Delsarte–Yudin bounds for 55 particles on the sphere S² with the Gaussian core exp(−8r²)

N = 55 classical particles lie on the unit sphere in ℝ³, and r is the chord between two. The energy E sums exp(−8r²) over all 1485 pairs, and E₀ is its minimum.

Bounds are rounded outwards (lower ones down, upper ones up). Gaps come from the printed bounds, and shares of the gap are rounded so that they add up.

With t = x·y = 1 − r²/2, a pair has f(t) = exp(16t − 16). The zonal polynomials of S² are P₁ = t, P₂ = (3t² − 1)/2, P₃ = (5t³ − 3t)/2, P₄ = (35t⁴ − 30t² + 3)/8, P₅ = (63t⁵ − 70t³ + 15t)/8, P₆ = (231t⁶ − 315t⁴ + 105t² − 5)/16, … By the addition theorem, each structure factor S_k = 1 + (2/55) Σ_pairs P_k(t) is a sum of squares. For h = Σ c_k P_k,
E = 1512.5 c₀ − 27.5 h(1) + Σ_pairs (f − h) + 27.5 Σ_(k≥1) c_k S_k,
so E₀ ≥ 1512.5 c₀ − 27.5 h(1) if h ≤ f and c₁, c₂, … ≥ 0.

Where should h touch f? The uniform moments are ⟨t^j⟩ = 0, 1/3, 0, 1/5, 0, 1/7, 0, 1/9, 0, … If S₁ to S_m vanished, a particle's 54 partners would have Σ t^j = 55⟨t^j⟩ − 1 = −1, 52/3, −1, 10, −1, 48/7, −1, 46/9, −1, … up to j = m. Rule m, the Gauss or Radau quadrature for these sums, puts w partners at each root t of a polynomial. As f's derivatives are nonnegative, its Hermite interpolant there is an h ≤ f. Each has c_k ≥ 0, and proves E₀ ≥ 27.5 Σ w f. The last column is the rule's own 1 + Σ w P_(m+1)(t), which no real configuration can make negative. The table skips some m, and its entries are calculated from the unrounded t and w.
m | polynomial | t (w) | f(t) | lower bound | S_(m+1)
1 | 54t + 1 | −0.019 (54) | 8.368×10⁻⁸ | 0.0001 | −26
2 | (t + 1)(159t − 49) | −1 (13.49), 0.308 (40.51) | 1.266×10⁻¹⁴, 1.559×10⁻⁵ | 0.01 | −28
3 | 153t² + 6t − 49 | −0.586 (26.95), 0.547 (27.05) | 9.556×10⁻¹², 0.0007076 | 0.5 | −19
4 | (t + 1)(245t² − 86t − 49) | −1 (5.98), −0.305 (27.6), 0.656 (20.42) | 1.266×10⁻¹⁴, 8.562×10⁻¹⁰, 0.004066 | 2.2 | −20
5 | 230t³ + 15t² − 132t − 3 | −0.780 (14.93), −0.023 (23.9), 0.737 (15.17) | 4.294×10⁻¹³, 7.828×10⁻⁸, 0.01493 | 6.2 | −15
7 | 273t⁴ + 28t³ − 222t² − 12t + 21 | −0.865 (9.3), −0.358 (17.44), 0.304 (17.5), 0.817 (9.77) | 1.097×10⁻¹³, 3.638×10⁻¹⁰, 1.448×10⁻⁵, 0.05376 | 14.44 | −12
9 | 378t⁵ + 63t⁴ − 392t³ − 42t² + 78t + 3 | −0.910 (6.26), −0.556 (12.66), −0.038 (15.09), 0.484 (12.86), 0.854 (7.13) | 5.358×10⁻¹⁴, 1.532×10⁻¹¹, 6.131×10⁻⁸, 0.0002583, 0.09650 | 19.02 | −9.2
11 | 4389t⁶ + 1386t⁵ − 5355t⁴ − 1260t³ + 1575t² + 210t − 65 | −0.937 (4.37), −0.686 (9.22), −0.292 (12.05), 0.159 (12.29), 0.572 (10.04), 0.868 (6.03) | 3.445×10⁻¹⁴, 1.933×10⁻¹², 1.059×10⁻⁹, 1.436×10⁻⁶, 0.001061, 0.1209 | 20.327 | −4.2
12 | (t + 1)(5577t⁶ + 198t⁵ − 6435t⁴ − 180t³ + 1755t² + 30t − 65) | −1 (0.96), −0.874 (5.69), −0.598 (9.27), −0.219 (11.3), 0.200 (11.39), 0.586 (9.49), 0.870 (5.89) | 1.266×10⁻¹⁴, 9.483×10⁻¹⁴, 7.849×10⁻¹², 3.407×10⁻⁹, 2.771×10⁻⁶, 0.001321, 0.1240 | 20.425 | 1.1
At m = 13, the rule has a root outside (−1, 1). Rule 12 has S₁₄ = 14, S₁₅ = −1.2, S₁₆ = −3.7, S₁₇ = 0.30, S₁₈ = 0.21.

For an explicit h of degree 5, round the nodes to −0.8, −0.8, 0, 0, 0.7, 0.7 (doubled where h is tangent). Calculated unrounded and shown to 4 decimals (or to one digit where that would give 0), f's divided differences are
order 0: 3×10⁻¹³, 3×10⁻¹³, 1×10⁻⁷, 1×10⁻⁷, 0.0082, 0.0082
order 1: 5×10⁻¹², 1×10⁻⁷, 2×10⁻⁶, 0.0118, 0.1317
order 2: 2×10⁻⁷, 2×10⁻⁶, 0.0168, 0.1713
order 3: 2×10⁻⁶, 0.0112, 0.2207
order 4: 0.0075, 0.1397
order 5: 0.0882
h = 3×10⁻¹³ + (5×10⁻¹²)(t + 0.8) + (2×10⁻⁷)(t + 0.8)² + (2×10⁻⁶)(t + 0.8)²t + 0.0075(t + 0.8)²t² + 0.0882(t + 0.8)²t²(t − 0.7)
= 1×10⁻⁷ + (2×10⁻⁶)t − 0.0347t² − 0.0304t³ + 0.0868t⁴ + 0.0882t⁵
= 0.0058 + 0.0196 P₁ + 0.0265 P₂ + 0.027 P₃ + 0.0198 P₄ + 0.0112 P₅.
Here f − h = (t + 0.8)²t²(t − 0.7)² f⁽⁶⁾(ξ)/720 ≥ 0, h(1) = 0.1099 and E₀ ≥ 5.

Rule 12 violates S₁₅ ≥ 0. Linear programs go further, with h ≤ f proved in interval arithmetic.
degree | k > 12 held at S_k ≈ 0 | nearest shells t (w) with w ≥ 0.01, uncertified | lower bound | next S_k ≤ −0.002 (k ≤ 34) | seconds
15 | 15 | 0.201 (11.36), 0.586 (9.47), 0.87 (5.89) | 20.426 | S₁₆ = −4.9 | 0.2
16 | 15, 16 | 0.213 (10.89), 0.588 (9.36), 0.87 (5.87) | 20.435 | S₁₇ = −4.3 | 0.2
17 | 15, 16, 17 | 0.234 (9.71), 0.591 (9.19), 0.87 (5.85) | 20.444 | S₁₈ = −5.7 | 0.2
18 | 15, 16, 17, 18 | 0.295 (6.04), 0.596 (8.85), 0.87 (5.82) | 20.455 | S₁₉ = −5.4 | 0.2
34 | 15, 16, 17, 18, 19, 20, 21, 22, 25, 26, 30, 31, 32, 33, 34 | 0.518 (5.07), 0.633 (5.14), 0.871 (5.72) | 20.479 | – | 0.4

The best of 1000 numerical descents has, numerically, the point group C2, 28 kinds of site and the Delaunay coordinations 5 (×12), 6 (×43), with t from −1 to 0.895. Its verified energy gives 20.479 ≤ E₀ ≤ 20.612. Relative to the upper bound, the gap is 100% at degree 1, 100% at 2, 98% at 3, 89% at 4, 70% at 5, 30% at 7, 7.7% at 9, 1.4% at 11, 0.91% at 12, 0.90% at 15, 0.86% at 16, 0.82% at 17, 0.76% at 18 and 0.65% at 34.

Of the remaining gap of 0.133, Σ (f − h) supplies 32.0% (all shares are uncertified, and from unrounded values). Here the trial's pairs are assigned to the relaxed optimum's nearest shell in t, for the first 7 of 15:
r | partners, relaxed | partners, trial | share of gap
0.508 | 5.72 | 5.78 | 29.6%
0.857 | 5.14 | 5.05 | 2.0%
0.982 | 5.07 | 5.42 | 0.3%
1.247 | 5.02 | 3.78 | under 0.1%
1.263 | 3.54 | 4.25 | under 0.1%
1.395 | 4.00 | 4.65 | under 0.1%
1.541 | 2.27 | 2.8 | under 0.1%
The S_k supply 68.0%, with 31.8% from those that the next table leaves out. Forbidding P_k at degree 34 adds the last column to the relative gap. A 0 means zero within the solvers' tolerance.
k | c_k | relaxed S_k | trial S_k | share of gap | loss
1 | 0.0813 | 0 | 1.1×10⁻⁶ | under 0.1% | 99%
2 | 0.118 | 0 | 0.00021 | 0.5% | 99%
10 | 0.0112 | 0 | 0.047 | 10.9% | 5.9%
11 | 0.00435 | 0 | 0.038 | 3.5% | 2.3%
12 | 0.00108 | 0 | 0.42 | 9.5% | 0.25%
13 | 0 | 4.3 | 5.5 | 0% | 0
14 | 0 | 7.4 | 4.1 | 0% | 0
15 | 0.000350 | 0 | 0.72 | 5.3% | 0.093%
16 | 0.000649 | 0 | 0.48 | 6.5% | 0.13%

No slack term can exceed the gap, so a ground state has every r ≥ 0.08 (by interval bounds on the last f − h; the trial's least is 0.458) and S₁ ≤ 0.133/(27.5c₁) ≤ 0.060, or |Σx| ≤ 1.9.